A particle in an octomino

· · · · A ·
· B C D E F
G H · · · ·

A to H are unit squares. Bound the lowest eigenvalue λ of the continuum −∇² in the lettered region, with ψ = 0 on its walls. Is the five-point finite-difference eigenvalue a bound here?

Bounds are rounded outwards (lower ones down, upper ones up). Gaps and percentages come from the printed bounds.

Enlarging the region lowers λ, so the enclosing 6×3 box gives λ ≥ π²(1/36 + 1/9) ≥ 1.370. Rounding it into a disc of the same area 8 also lowers it (Faber–Krahn), so λ ≥ 2.4048²π/8 ≥ 2.271. Along a wall-to-wall chord of length ℓ, the kinetic energy is at least π²/ℓ² per unit probability. Summed over the axis-parallel chords through a point, 1/ℓ² is 1/25 + 1/4 = 29/100 in B and E; 1/4 + 1/4 = 1/2 in H; 1/25 + 1 = 26/25 in C, D and F; 1/4 + 1 = 5/4 in A and G. So λ ≥ 29π²/100 ≥ 2.862.

The inscribed 5×1 rectangle BCDEF gives λ ≤ 26π²/25 ≤ 10.27. A better trial state mixes the normalized ground states of four rectangles, each extended by zero: u₁ on BCDEF (5×1, level 10.27), u₂ on AE (1×2, level 12.34), u₃ on BH (1×2, level 12.34) and u₄ on GH (2×1, level 12.34). Where they overlap, (∫uᵢuⱼ, ∫∇uᵢ·∇uⱼ) is (0.273, 0.785) for u₁u₂; (0.104, 0.300) for u₁u₃; (0.360, 1.78) for u₃u₄. These are rounded to the safe side, and ψ = 10u₁ + 5u₂ + 3u₃ + u₄ has ∫ψ² ≥ 170.7 and ∫|∇ψ|² ≤ 1566.08, so λ ≤ 9.175.

Hersch's method gives each shared edge its own number p, and adds p∫ψ² over that edge to the energy on one side and −p∫ψ² on the other, which changes nothing in total. Each square then separates into intervals with these Robin coefficients at their ends (∞ at walls), and λ is at least the lowest square's level. The table gives each interval's two coefficients and its ground state, with rounded constants and coordinates measured within the square, and adds up the exact levels, each rounded down.

square | x ends: ground state | y ends: ground state | level ≥
A | (∞, ∞): sin(πx) | (−1.7, ∞): sinh(1.55(1−y)) | 9.86 − 2.42 = 7.44
B | (∞, 1.5): sin(2.17x) | (0.1, ∞): sin(1.63(1−y)) | 4.72 + 2.66 = 7.38
C | (−1.5, 0.7): cosh(1.55(1−x) + 0.49) | (∞, ∞): sin(πy) | −2.41 + 9.86 = 7.45
D | (−0.7, −1.3): cosh(1.60x − 0.47) | (∞, ∞): sin(πy) | −2.57 + 9.86 = 7.29
E | (1.3, 1.7): cos(1.54x − 0.70) | (∞, 1.7): sin(2.22y) | 2.36 + 4.94 = 7.30
F | (−1.7, ∞): sinh(1.55(1−x)) | (∞, ∞): sin(πy) | −2.42 + 9.86 = 7.44
G | (∞, −1.7): sinh(1.55x) | (∞, ∞): sin(πy) | −2.42 + 9.86 = 7.44
H | (1.7, ∞): sin(2.22(1−x)) | (∞, −0.1): sin(1.50y) | 4.94 + 2.26 = 7.20

Hence λ ≥ 7.20, set by H. Subdividing tightens this. Each row below uses the optimal p on its grid for the lower bound, and Rayleigh–Ritz with piecewise biquadratic functions for the upper one. Graded parts grow as 1:3:5:… from both ends.

parts per side | numbers p | functions | lower | upper | gap/upper | time
1 | 7 | 15 | 7.33 | 8.34 | 12% | 6 ms
2 equal | 46 | 93 | 7.56 | 8.21 | 7.9% | 10 ms
4 equal | 220 | 441 | 7.81 | 8.13 | 3.9% | 30 ms
8 equal | 952 | 1905 | 7.96 | 8.11 | 1.8% | 90 ms
8 graded | 952 | 1905 | 8.026 | 8.093 | 0.83% | 80 ms
16 graded | 3952 | 7905 | 8.070 | 8.090 | 0.25% | 0.4 s

The certificate's 7.20 closes 83% of the gap between the chords' 2.862 and the upper bound 8.090.

On a box, the five-point Laplacian always underestimates λ. On this region it gives, in floating point:

spacing | inner points | eigenvalue | verdict
1/2 | 15 | 7.770 | too low
1/3 | 46 | 8.149 | too high
1/4 | 93 | 8.210 | too high
1/6 | 235 | 8.206 | too high
1/8 | 441 | 8.185 | too high
1/12 | 1045 | 8.155 | too high
1/16 | 1905 | 8.138 | too high
1/24 | 4393 | 8.120 | too high

It errs on both sides, so it is no bound of either kind.